The transverse-field Ising model on a ring of 3 linked tetrahedra, at Γ = 2

With Pauli matrices on 12 sites, H = C − Γ Σ Xᵢ and C = Σ J ZᵢZⱼ over 21 bonds:
J = 2 on 1–4, 2–3, 5–8, 6–7, 9–12, 10–11
J = −1 on 1–2, 1–3, 1–12, 2–4, 3–4, 4–5, 5–6, 5–7, 6–8, 7–8, 8–9, 9–10, 9–11, 10–12, 11–12
Bound the lowest energy E₀.

Bounds are rounded outwards (lower ones down, upper ones up), and the values g(b) are rounded down before they are summed. Errors come from the printed bounds.

C is least, −13, in 48 configurations, such as {2,4,5,6,9,10} down, which frustrates 1–2, 3–4, 5–7, 6–8, 8–9, 9–11, 10–12. So −13 − 12×2 = −37 ≤ E₀ ≤ −24, the energy with every X = 1. Give each site half of its bonds' energy, of size at most ½Σ|J|. Xᵢ anticommutes with that, so E₀ ≥ −6×√(2² + 2²) − 6×√(2² + 2.5²) ≥ −36.180. That ignores frustration. Sharing out only 0.5C, and bounding the rest by C's minimum, E₀ ≥ −0.5×13 − 6×√(2² + 1²) − 6×√(2² + 1.25²) ≥ −34.068.

No off-diagonal element is positive, so E₀ ≥ min Hψ/ψ over configurations, for any ψ > 0 (Barta). Take ψ = r^(C/2) with r = 0.826. If flipping site i raises C by 2bᵢ, then Hψ/ψ = Σ g(bᵢ) with g(b) = −b/2 − 2×0.826ᵇ, which is at least −3.27 at b = 5, −2.932 at 4, −2.628 at 3, −2.365 at 2, −2.152 at 1, −2 at 0, −1.922 at −1, −1.932 at −2, −2.049 at −3, −2.297 at −4, −2.702 at −5. The worst configuration at 9 of the 19 values of C:
C | configurations | down spins of the worst | Hψ/ψ
−13 | 48 | {2,4,5,6,9,10} | 4g(3) + 6g(2) + 2g(1) ≥ −29.006
−11 | 72 | {2,4,5,6,10} | g(4) + 4g(3) + 4g(2) + g(0) + 2g(−1) ≥ −28.748
−9 | 160 | {2,4,5,6,9} | g(5) + 3g(3) + 4g(2) + g(1) + g(−1) + 2g(−2) ≥ −28.552
−1 | 528 | {4,5,6,7,9} | 3g(5) + g(1) + 2g(−1) + 6g(−2) ≥ −27.398
1 | 498 | {2,4,6,7,9,10} | 2g(3) + 4g(2) + 2g(1) + 2g(−4) + 2g(−5) ≥ −29.018
5 | 222 | {2,4,6,7,9} | g(5) + g(3) + 2g(2) + g(1) + g(−1) + 2g(−2) + 2g(−4) + 2g(−5) ≥ −28.564
11 | 108 | {2,3,5,8,9,10} | 2g(3) + 2g(2) + 2g(−3) + 4g(−4) + 2g(−5) ≥ −28.676
15 | 48 | {1,4,6,7,9,10} | 2g(2) + 2g(1) + 4g(−4) + 4g(−5) ≥ −29.03
25 | 6 | {1,4,6,7,10,11} | 2g(−3) + 6g(−4) + 4g(−5) ≥ −28.688
The other 10 values of C give at least −28.664, so Barta's bound is E₀ ≥ −29.03.

The eigenvector certifies −27.56160 ≤ E₀ ≤ −27.56159. It has mean X ≈ 0.88, and weight ≈ 0.12 on the 48 minima of C. Optimized Barta and Rayleigh bounds, with sizes counted after symmetry, and errors from that upper end relative to the 3.56159 that it gains below −24:
  log ψ ∝ C (1 parameter): −29.005 (41%) and −27.472 (2.5%)
  a weight per bond (4 parameters): −28.339 (22%) and −27.536 (0.72%)
  + ZᵢZⱼ at distance 2 (6 parameters): −27.914 (9.9%) and −27.5594 (0.061%)
  + all ZᵢZⱼ (9 parameters): −27.827 (7.5%) and −27.5600 (0.045%)
  + any function of each bᵢ (13 parameters): −27.606 (1.2%) and −27.5614 (<0.01%)
Minimizing ⟨H⟩ subject only to ⟨O†O⟩ ≥ 0 needs no enumeration. It gives −27.723 (4.5%; 29 moments) with O spanned by 1 and single Paulis, −27.723 (4.5%; 66 moments) with bond ZZ too and −27.5669 (0.15%; 402 moments, 0.7 s) with all bond strings.

The two simple lower bounds at other fields, each retuned, with wC shared out among the sites and the rest bounded by C's minimum:
Γ | w | anticommutation ≥ | r | Barta ≥ | E₀ ≤
0.25 | 0.05 | −15.65 | 0.56 | −13.93 | −13.36
1 | 0.25 | −23.54 | 0.738 | −19.36 | −17.87
3 | 0.75 | −44.61 | 0.8702 | −39.76 | −38.56
10 | 1 | −123.04 | 0.9537 | −121.35 | −120.89